The Neumann gap of a polyomino of 22 squares

· · A · · · ·
B C D E F G ·
· H I J K L M
N O P Q R S ·
T U V · · · ·

With ∂ψ/∂n = 0 on the boundary of these 22 unit squares, the continuum −∇² has λ₁ = 0. Bound λ₂. How good are the upper bounds from its area and moments?

Bounds are rounded outwards (lower ones down, upper ones up). Widths and ratios come from the printed bounds.

Let m be the mean of ψ on a square. Over adjacent pairs, Σ(m − m′)² ≤ ∫|∇ψ|², and the variance within the squares is at most ∫|∇ψ|²/π². Adding the variances between and within them gives 1/λ₂ ≤ 1/a + 1/π², where a is the gap of the squares' graph Laplacian.

Dropping CH, EJ, FK, GL, OP, PQ, QR, RS, TU and UV leaves a tree. Join every pair of squares by its path. By Cauchy–Schwarz, 22/a is at most the largest total length of the paths through one link.

link | smaller side | sizes | each side's summed distances to it | total length
IJ | JKLMQRS | 7, 15 | 12, 33 | 7×15 + 15×12 + 7×33 = 516
DI | ABCDEFG | 7, 15 | 10, 35 | 7×15 + 15×10 + 7×35 = 500
JK | KLMRS | 5, 17 | 6, 49 | 5×17 + 17×6 + 5×49 = 432
HI | HNOTU | 5, 17 | 8, 39 | 5×17 + 17×8 + 5×39 = 416
HO | NOTU | 4, 18 | 4, 56 | 4×18 + 18×4 + 4×56 = 368
KL | LMS | 3, 19 | 2, 67 | 3×19 + 19×2 + 3×67 = 296
DE | EFG | 3, 19 | 3, 54 | 3×19 + 19×3 + 3×54 = 276
NO | NT | 2, 20 | 1, 75 | 2×20 + 20×1 + 2×75 = 210
EF | FG | 2, 20 | 1, 73 | 2×20 + 20×1 + 2×73 = 206
CD | BC | 2, 20 | 1, 57 | 2×20 + 20×1 + 2×57 = 174
IP | PV | 2, 20 | 1, 49 | 2×20 + 20×1 + 2×49 = 158
NT | T | 1, 21 | 0, 95 | 21 + 95 = 116
FG | G | 1, 21 | 0, 93 | 21 + 93 = 114
LM | M | 1, 21 | 0, 87 | 21 + 87 = 108
LS | S | 1, 21 | 0, 87 | 21 + 87 = 108
BC | B | 1, 21 | 0, 77 | 21 + 77 = 98
OU | U | 1, 21 | 0, 77 | 21 + 77 = 98
KR | R | 1, 21 | 0, 71 | 21 + 71 = 92
PV | V | 1, 21 | 0, 69 | 21 + 69 = 90
AD | A | 1, 21 | 0, 59 | 21 + 59 = 80
JQ | Q | 1, 21 | 0, 59 | 21 + 59 = 80

So a ≥ 11/258 and λ₂ ≥ 0.0424. The full Laplacian has the diagonal (1, 1, 3, 4, 3, 3, 2, 3, 4, 4, 4, 4, 1, 2, 4, 4, 3, 3, 2, 2, 3, 2). With 0.21 taken off it, the pivots are 0.790, 0.790, 1.52, 1.87, 2.25, 2.35, 1.36, 1.84, 1.94, 2.13, 2.28, 2.07, 0.306, 1.79, 1.63, −0.344, 27.6, 3.85, 1.53, 1.10, 0.953, 0.0018. Only P's is negative, so a > 0.21 and λ₂ ≥ 0.205. From above, try a bilinear ψ with these corner values:

  ·   ·  −3  −3   ·   ·   ·   ·
−11 −10  −5  −1   8  15  18   ·
−11 −10  −7   0   8  15  19  22
−17 −14  −9  −1   7  15  19  22
−18 −16 −12  −6   7  15  18   ·
−18 −17 −13 −12   ·   ·   ·   ·

Summed from A to V, ∫|∇ψ|² = (40 + 6 + 106 + 192 + 436 + 294 + 76 + 154 + 352 + 390 + 340 + 96 + 54 + 52 + 160 + 394 + 724 + 384 + 76 + 16 + 102 + 172)/6 = 2308/3, ∫ψ² = (340 + 3972 + 2356 + 474 + 724 + 4908 + 10138 + 3676 + 826 + 636 + 4726 + 10452 + 15156 + 9532 + 5932 + 1960 + 466 + 4548 + 10138 + 10720 + 7620 + 4240)/36 = 28385/9 and ∫ψ = −15/4. Without its mean, ψ gives λ₂ ≤ 0.244. On triangles of diameter h, Crouzeix–Raviart elements with Liu's correction, and conforming linear ones, give these lower and upper bounds:

h | edges | lower | upper | width/upper | time
1 | 145 | 0.218 | 0.244 | 11% | 10 ms
1/2 | 554 | 0.2252 | 0.2348 | 4.1% | 30 ms
1/4 | 2164 | 0.2280 | 0.2317 | 1.6% | 60 ms
1/8 | 8552 | 0.2291 | 0.2305 | 0.61% | 0.5 s (also bounding λ₃ to λ₆)

From the picture's lower left corner, the centroid is (67/22, 51/22), the variances of x and y are 4573/1452 and 1921/1452, and their covariance is 45/121. So 4x + y, less its mean, gives λ₂ ≤ 0.311, which is 1.3 times the table's 0.2305. The disc of equal area (Szegő–Weinberger) gives 1.8412²π/22 ≤ 0.485, or 2.1 times.